Three-index conditions on a few orbitals: the metaphosphate ion (PO₃⁻), (10e, 9o)

The model geometry is planar D3h, with these bond lengths in Å: each P–O 1.50. H is the Coulomb Hamiltonian of 10 electrons in the 9 natural orbitals of a ¹A₁ CASSCF/def2-SVP solution, with 15 inner orbitals (8 a₁, 2 b₁, 5 b₂) kept full. This finite model is defined by its integrals in double precision, and its lower bounds say nothing about the continuum.

Orbitals (C2v labels; main atomic weights; outer means beyond the valence shells):
1 (a₁): σ(P–O1); O1 2p 38%, P 3s 35%
2 (b₁): π(P–O2, P–O3); O2/O3 2p 70%, P 3p 25%
3 (a₁): σ(P–O); O2/O3 2p 45%, O1 2p 27%
4 (a₂): nonbonding π; O2/O3 2p 98%
5 (b₂): σ(P–O2, P–O3); O2/O3 2p 80%, P 3p 13%
6 (b₁): π*(P–O); P 3p 53%, O2/O3 2p 27%, non-valence 13%
7 (a₁): σ*(P–O); P 3s 46%, O2/O3 2p 28%
8 (b₂): partly outer
9 (a₁): σ*(P–O1); P 3p 42%, O1 2p 14%, non-valence 25%

The determinant Φ with occupations |222220000⟩ lies at −565.1140 hartree. E is H's lowest singlet eigenvalue, in millihartree (mEh) from there, and −E will be called the correlation energy. On which orbitals must T1 and T2′ be imposed to mend the DQG lower bound?

Energy bounds are rounded outwards (lower ones down, upper ones up). The gaps and percentages that follow come from the printed numbers.

⟨H⟩ is linear in the one- and two-electron density matrices (the moments), so its minimum under conditions that every state obeys is a lower bound, here certified in interval arithmetic. The minimizing moments are called the optimum. With annihilators a, occupations n = a†a and their total N, ⟨B†B⟩ ≥ 0 for any linear combination B of monomials aa (D), a†a† (Q) or a†a (G). For aaa (T1) or a†aa (T2), the three-electron terms cancel in ⟨B†B + BB†⟩ ≥ 0. T2′ is ⟨B†B + CC†⟩ ≥ 0, where C is of type a†aa and B adds single annihilators to it. The moments are spin-invariant, and obey the sum rules ⟨X(N − 10)⟩ = ⟨XS_z⟩ = 0 for X = 1 or a†a.

Full CI (1,380 ¹A₁ functions) gives a state Ψ with the leading weights |222220000⟩ 0.950, |222111100⟩ 0.0095, |222022000⟩ 0.0058, |222200200⟩ 0.0036, |211221100⟩ 0.0036, |221210110⟩ 0.0033 and occupations 1.988, 1.985, 1.980, 1.975, 1.971, 0.040, 0.037, 0.013, 0.012. Ψ proves E ≤ −101.273 and is numerically exact, so a lower bound's gap to that is its own slack. DQG gives E ≥ −110.44 in 0.3 s, a gap of 9.167 mEh, or 9.1% of the correlation energy.

Restricted to k orbitals, T1 and T2′ are matrices with one row for each operator, or k(2k² − k + 1) spin-adapted rows. The DQG optimum, with (uncertified) occupations 1.986, 1.979, 1.978, 1.968, 1.970, 0.044, 0.048, 0.015, 0.013, violates them by over 10⁻⁵ on 4 of the 36 pairs, 35 of the 84 triples and 103 of the 126 quadruples of orbitals. An eigenvalue is the least value of a condition's mean square over B with coefficients of norm 1. Each line below adds the conditions on one of the most violated sets to DQG, or on all sets of a size at once, as separate matrices.
orbitals | rows | lowest eigenvalue | E ≥ | DQG gap closed
{1,9} | 14 | −0.0011 | −110.37 | 0.8%
{7,9} | 14 | −0.00092 | −110.35 | 1.0%
{7,8,9} | 48 | −0.0022 | −110.13 | 3.4%
{5,7,8} | 48 | −0.0021 | −110.12 | 3.5%
{1,3,7} | 48 | −0.0017 | −110.33 | 1.2%
{5,7,8,9} | 116 | −0.0023 | −109.71 | 8.0%
{3,7,8,9} | 116 | −0.0023 | −110.07 | 4.0%
{1,2,4,6} | 116 | −0.0023 | −110.04 | 4.4%
{1,7,8,9} | 116 | −0.0023 | −110.01 | 4.7%
all pairs | 504 | – | −110.30 | 1.5%
all triples | 4032 | – | −109.38 | 12%

Now grow the best of those quadruples, 5 [σ(P–O2, P–O3)], 7 [σ*(P–O)], 8 [partly outer] and 9 [σ*(P–O1)], by adding each time the orbital that exposes the lowest eigenvalue. The DQG optimum violates T1 on the set. For B = a₈↑a₇↑a₅↑ (braces are anticommutators), {B†, B} = n₅↑n₇↑n₈↑ + (1−n₅↑)(1−n₇↑)(1−n₈↑) = 1 − n₅↑ − n₇↑ − n₈↑ + n₅↑n₇↑ + n₅↑n₈↑ + n₇↑n₈↑ has the mean 0.001 in Ψ, but −0.002 in that optimum.
The DQG optimum violates T2′ on the set. For B = a†₉↓a₉↑a₇↑, {B†, B} = n₇↑n₉↑(1−n₉↓) + (1−n₇↑)(1−n₉↑)n₉↓ = n₉↓ + n₇↑n₉↑ − n₇↑n₉↓ − n₉↑n₉↓ has the mean 0.0005 in Ψ, but −0.0009 in that optimum. With 116 rows on {5,7,8,9} (0.5 s), E ≥ −109.71: 8.0% of the DQG gap is closed.

Adding orbital 1, 2, 3, 4 or 6 would expose an eigenvalue of −0.0014, −0.0012, −0.0020, −0.0014 or −0.00045, so 3 [σ(P–O)] is next. The previous optimum violates T1 on the enlarged set. Take B₁ = a₉↑a₈↑a₅↑ and B₂ = a₉↑a₇↑a₃↑.
rounded mean of | Ψ | optimum
{B₁†, B₁} = n₅↑n₈↑n₉↑ + (1−n₅↑)(1−n₈↑)(1−n₉↑) = 1 − n₅↑ − n₈↑ − n₉↑ + n₅↑n₈↑ + n₅↑n₉↑ + n₈↑n₉↑ | 0.0100 | 0.0106
{B₂†, B₂} = n₃↑n₇↑n₉↑ + (1−n₃↑)(1−n₇↑)(1−n₉↑) | 0.0022 | 0.0004
{B₁†, B₂} = [n₉↑ + (1−n₉↑)]a†₅↑a†₈↑a₇↑a₃↑ = a†₅↑a†₈↑a₇↑a₃↑ | −0.0043 | −0.0046
In the last column the cross term's size exceeds the Cauchy–Schwarz limit √(0.0106×0.0004) = 0.0021. For B = B₁ + 2B₂, ⟨B†B + BB†⟩ = 0.0106 + 4×0.0004 − 4×0.0046 = −0.0062, against 0.0016 in Ψ.
The previous optimum violates T2′ on the enlarged set. Take B₁ = a†₅↓a₉↑a₃↑, B₂ = a†₉↓a₈↑a₇↑, B₃ = a†₈↓a₉↑a₇↑ and B₄ = a†₉↓a₉↑a₈↑, with {B₁†, B₂} = 0.
rounded mean of | Ψ | optimum
{B₁†, B₁} = n₃↑(1−n₅↓)n₉↑ + (1−n₃↑)n₅↓(1−n₉↑) = n₅↓ − n₃↑n₅↓ + n₃↑n₉↑ − n₅↓n₉↑ | 0.00589 | 0.00540
{B₂†, B₂} = n₇↑n₈↑(1−n₉↓) + (1−n₇↑)(1−n₈↑)n₉↓ | 0.00400 | 0.00369
{B₃†, B₃} = n₇↑(1−n₈↓)n₉↑ + (1−n₇↑)n₈↓(1−n₉↑) | 0.00405 | 0.00279
{B₄†, B₄} = n₈↑n₉↑(1−n₉↓) + (1−n₈↑)(1−n₉↑)n₉↓ | 0.00198 | 0.00154
{B₁†, B₃} = [n₉↑ + (1−n₉↑)]a†₃↑a†₈↓a₇↑a₅↓ = a†₃↑a†₈↓a₇↑a₅↓ | −0.00171 | −0.00218
{B₁†, B₄} = [n₉↑ + (1−n₉↑)]a†₃↑a†₉↓a₈↑a₅↓ = a†₃↑a†₉↓a₈↑a₅↓ | −0.00034 | −0.00083
{B₂†, B₃} = −[n₇↑ + (1−n₇↑)]a†₈↑a†₈↓a₉↓a₉↑ = −a†₈↑a†₈↓a₉↓a₉↑ | −0.00032 | −0.00129
{B₂†, B₄} = −[n₈↑(1−n₉↓) − (1−n₈↑)n₉↓]a†₇↑a₉↑ = −(n₈↑ − n₉↓)a†₇↑a₉↑ | −0.00213 | −0.00153
{B₃†, B₄} = −[n₉↑ + (1−n₉↑)]a†₇↑a†₉↓a₈↓a₈↑ = −a†₇↑a†₉↓a₈↓a₈↑ | −0.00054 | −0.00085
For B = B₁ + B₂ + 2B₃ + 2B₄, the last column gives ⟨B†B + BB†⟩ = 0.00540 + 0.00369 + 4×0.00279 + 4×0.00154 − 4×0.00218 − 4×0.00083 − 4×0.00129 − 4×0.00153 − 8×0.00085 = −0.00371, against 0.01169 in Ψ. With 230 rows on {3,5,7,8,9} (0.6 s), E ≥ −108.87: 17% of the DQG gap is closed.

Adding orbital 1, 2, 4 or 6 would expose an eigenvalue of −0.0018, −0.00056, −0.0010 or −0.00060, so 1 [σ(P–O1)] is next. The previous optimum violates T1 on the enlarged set. Take B₁ = a₉↑a₃↑a₁↓ and B₂ = a₉↓a₃↑a₁↑.
rounded mean of | Ψ | optimum
{B₁†, B₁} = n₁↓n₃↑n₉↑ + (1−n₁↓)(1−n₃↑)(1−n₉↑) = 1 − n₁↓ − n₃↑ − n₉↑ + n₁↓n₃↑ + n₁↓n₉↑ + n₃↑n₉↑ | 0.0022 | 0.0012
{B₂†, B₂} = n₁↑n₃↑n₉↓ + (1−n₁↑)(1−n₃↑)(1−n₉↓) | 0.0006 | −0.0001
{B₁†, B₂} = [n₃↑ + (1−n₃↑)]a†₁↓a†₉↑a₉↓a₁↑ = a†₁↓a†₉↑a₉↓a₁↑ | 0.0002 | 0.0007
The last column's −0.0001 for B₂ is already impossible, and the cross term makes it worse. For B = B₁ − 2B₂, ⟨B†B + BB†⟩ = 0.0012 − 4×0.0001 − 4×0.0007 = −0.0020, against 0.0038 in Ψ.
The previous optimum violates T2′ on the enlarged set. Take B₁ = a†₉↓a₉↑a₃↑ and B₂ = a†₁↓a₃↑a₁↑.
rounded mean of | Ψ | optimum
{B₁†, B₁} = n₃↑n₉↑(1−n₉↓) + (1−n₃↑)(1−n₉↑)n₉↓ = n₉↓ + n₃↑n₉↑ − n₃↑n₉↓ − n₉↑n₉↓ | 0.00177 | 0.00111
{B₂†, B₂} = n₁↑(1−n₁↓)n₃↑ + (1−n₁↑)n₁↓(1−n₃↑) | 0.00135 | 0.00018
{B₁†, B₂} = −[n₃↑ + (1−n₃↑)]a†₁↓a†₉↑a₉↓a₁↑ = −a†₁↓a†₉↑a₉↓a₁↑ | −0.00022 | −0.00073
In the last column the cross term's size exceeds the Cauchy–Schwarz limit √(0.00111×0.00018) = 0.00045. For B = B₁ + 2B₂, ⟨B†B + BB†⟩ = 0.00111 + 4×0.00018 − 4×0.00073 = −0.00109, against 0.00629 in Ψ. With 402 rows on {1,3,5,7,8,9} (1.1 s), E ≥ −107.75: 29% of the DQG gap is closed.

Adding orbital 2, 4 or 6 would expose an eigenvalue of −0.0015, −0.0018 or −0.0017, so 4 [nonbonding π] is next. With 644 rows on {1,3,4,5,7,8,9} (1.5 s), E ≥ −107.56: 31% of the DQG gap is closed.

Adding orbital 2 or 6 would expose an eigenvalue of −0.0023 or −0.0027, so 6 [π*(P–O)] is next. With 968 rows on {1,3,4,5,6,7,8,9} (2.9 s), E ≥ −106.79: 40% of the DQG gap is closed.

Orbital 2 [π(P–O2, P–O3)] comes last. With 1,386 rows on {1,2,3,4,5,6,7,8,9} (5.5 s), E ≥ −101.615: 96% of the DQG gap is closed, and 0.342 mEh (0.34% of the correlation energy) is left.

Leaving one orbital out loses part of the full gain, from DQG to T1 and T2′ on all orbitals:
orbital | occupation in Ψ | E ≥ | share of the full gain lost
1 [σ(P–O1)] | 1.988 | −105.93 | 49%
2 [π(P–O2, P–O3)] | 1.985 | −106.79 | 59%
3 [σ(P–O)] | 1.980 | −107.11 | 62%
4 [nonbonding π] | 1.975 | −106.18 | 52%
5 [σ(P–O2, P–O3)] | 1.971 | −106.72 | 58%
6 [π*(P–O)] | 0.040 | −106.00 | 50%
7 [σ*(P–O)] | 0.037 | −108.01 | 72%
8 [partly outer] | 0.013 | −106.68 | 57%
9 [σ*(P–O1)] | 0.012 | −105.25 | 41%